Ground state of a quantum graph with one independent loop and six Dirichlet ends

The wires are AG, BC, CE, CF, FG, AO, EO, HO, HO, IO of length 1; AB, BD, FH, GI, IJ, EO of length 2. On each, the Hamiltonian is −d²/dx². At an end marked O, ψ = 0. At the vertices A to J, ψ is continuous and its outgoing slopes add up to zero. Bound the lowest level λ₁.

Bounds are rounded outwards (lower ones down, upper ones up), and the tabulated energies are rounded up. Gaps come from the printed bounds.

The total length is 22, and cutting BD or IJ would isolate a part from O, so rearrangement onto an interval with one free end gives λ₁ ≥ π²/1936 ≥ 0.00509.

The torsion function w solves −w″ = 1. Its vertex values, named after the vertices, obey Σ(own − neighbour's)/ℓ = Σℓ/2, summed over a vertex's wires, of lengths ℓ:

5A − B − 2G = 4
−A + 4B − 2C − D = 5
−2B + 6C − 2E − 2F = 3
−B + D = 2
−2C + 5E = 4
−2C + 5F − 2G − H = 4
−2A − 2F + 5G − I = 4
−F + 5H = 4
−G + 4I − J = 5
−I + J = 2

So (A, B, C, D, E, F, G, H, I, J) = (2322, 3916, 3061, 4860, 1602, 2957, 2903, 969, 2069, 3013)/472.

wire | ℓ | w, with x from the first end | maximum | ∫w | ∫w²
AB | 2 | 1161/236 + 1269x/472 − x²/2 | 8.297 at B | 13.88 | 98.31
AG | 1 | 1161/236 + 817x/472 − x²/2 | 6.150 at G | 5.62 | 31.69
BC | 1 | 979/118 − 619x/472 − x²/2 | 8.297 at B | 7.47 | 56.14
BD | 2 | 979/118 + 2x − x²/2 | 10.297 at D | 19.26 | 186.18
CE | 1 | 3061/472 − 1223x/472 − x²/2 | 6.485 at C | 5.02 | 26.03
CF | 1 | 3061/472 + 33x/118 − x²/2 | 6.524 at x = 33/118 | 155/24 | 41.72
FG | 1 | 2957/472 + 91x/236 − x²/2 | 6.339 at x = 91/236 | 6.29 | 39.58
FH | 2 | 2957/472 − 261x/236 − x²/2 | 6.265 at F | 8.98 | 43.36
GI | 2 | 2903/472 + 55x/472 − x²/2 | 6.157 at x = 55/472 | 11.20 | 63.29
IJ | 2 | 2069/472 + 2x − x²/2 | 6.383 at J | 11.43 | 66.07
AO | 1 | 1161/236 − 1043x/236 − x²/2 | 4.919 at A | 2.54 | 8.49
EO | 1 | 801/236 − 683x/236 − x²/2 | 3.394 at E | 1.78 | 4.13
EO | 2 | 801/236 − 329x/472 − x²/2 | 3.394 at E | 4.06 | 10.21
HO | 1 | 969/472 − 733x/472 − x²/2 | 2.053 at H | 1.11 | 1.58
HO | 1 | 969/472 − 733x/472 − x²/2 | 2.053 at H | 1.11 | 1.58
IO | 1 | 2069/472 − 1833x/472 − x²/2 | 4.383 at I | 2.28 | 6.78

For a positive function, the least value of −w″/w is a lower bound (Barta), so λ₁ ≥ 1/max w ≥ 0.09711. As a trial state, w gives λ₁ ≤ ∫w/∫w² ≈ 108.5/685.1, at most 0.1584.

Grounding one more vertex (ψ = 0 there) gives a lowest level of at most λ₂. The new torsion function peaks at 303/41 for A, 5.631 for B, 5.571 for C, 6.034 for D, 8.725 for E, 7.223 for F, 7.745 for G, 9.926 for H, 9.666 for I and 10.05 for J. With C grounded it has A = 737/250, B = 829/250, D = 1329/250, E = 4/5, F = 191/75, G = 464/125, H = 491/375, I = 1339/375, J = 2089/375 and peaks at J, so Barta gives λ₂ ≥ 0.179.

The energy of w is 108.5/685.1 ≈ 0.15837, and its variance is 22/685.1 − 0.15837² ≈ 0.00703. Temple's bound is 0.15837 − 0.00703/(0.179 − 0.15837), which leaves nothing. Each further step solves −v″ = w and replaces w by v. The table gives its energy and variance, and Temple's bound both with λ₂ ≥ 0.179 and with λ₂ ≥ 0.283, which an exact count of levels proves.

step | upper | variance | lower, with 0.179 | with 0.283 | smaller gap/upper | time so far
1 | 0.1584 | 0.00703 | no bound | 0.1019 | 36% | <1 ms
2 | 0.15072 | 0.000273 | 0.1410 | 0.1486 | 1.4% | 3 ms
3 | 0.14963 | 5.13×10⁻⁵ | 0.14788 | 0.14924 | 0.26% | 5 ms
4 | 0.1493738 | 1.265×10⁻⁵ | 0.148946 | 0.149279 | 0.063% | 8 ms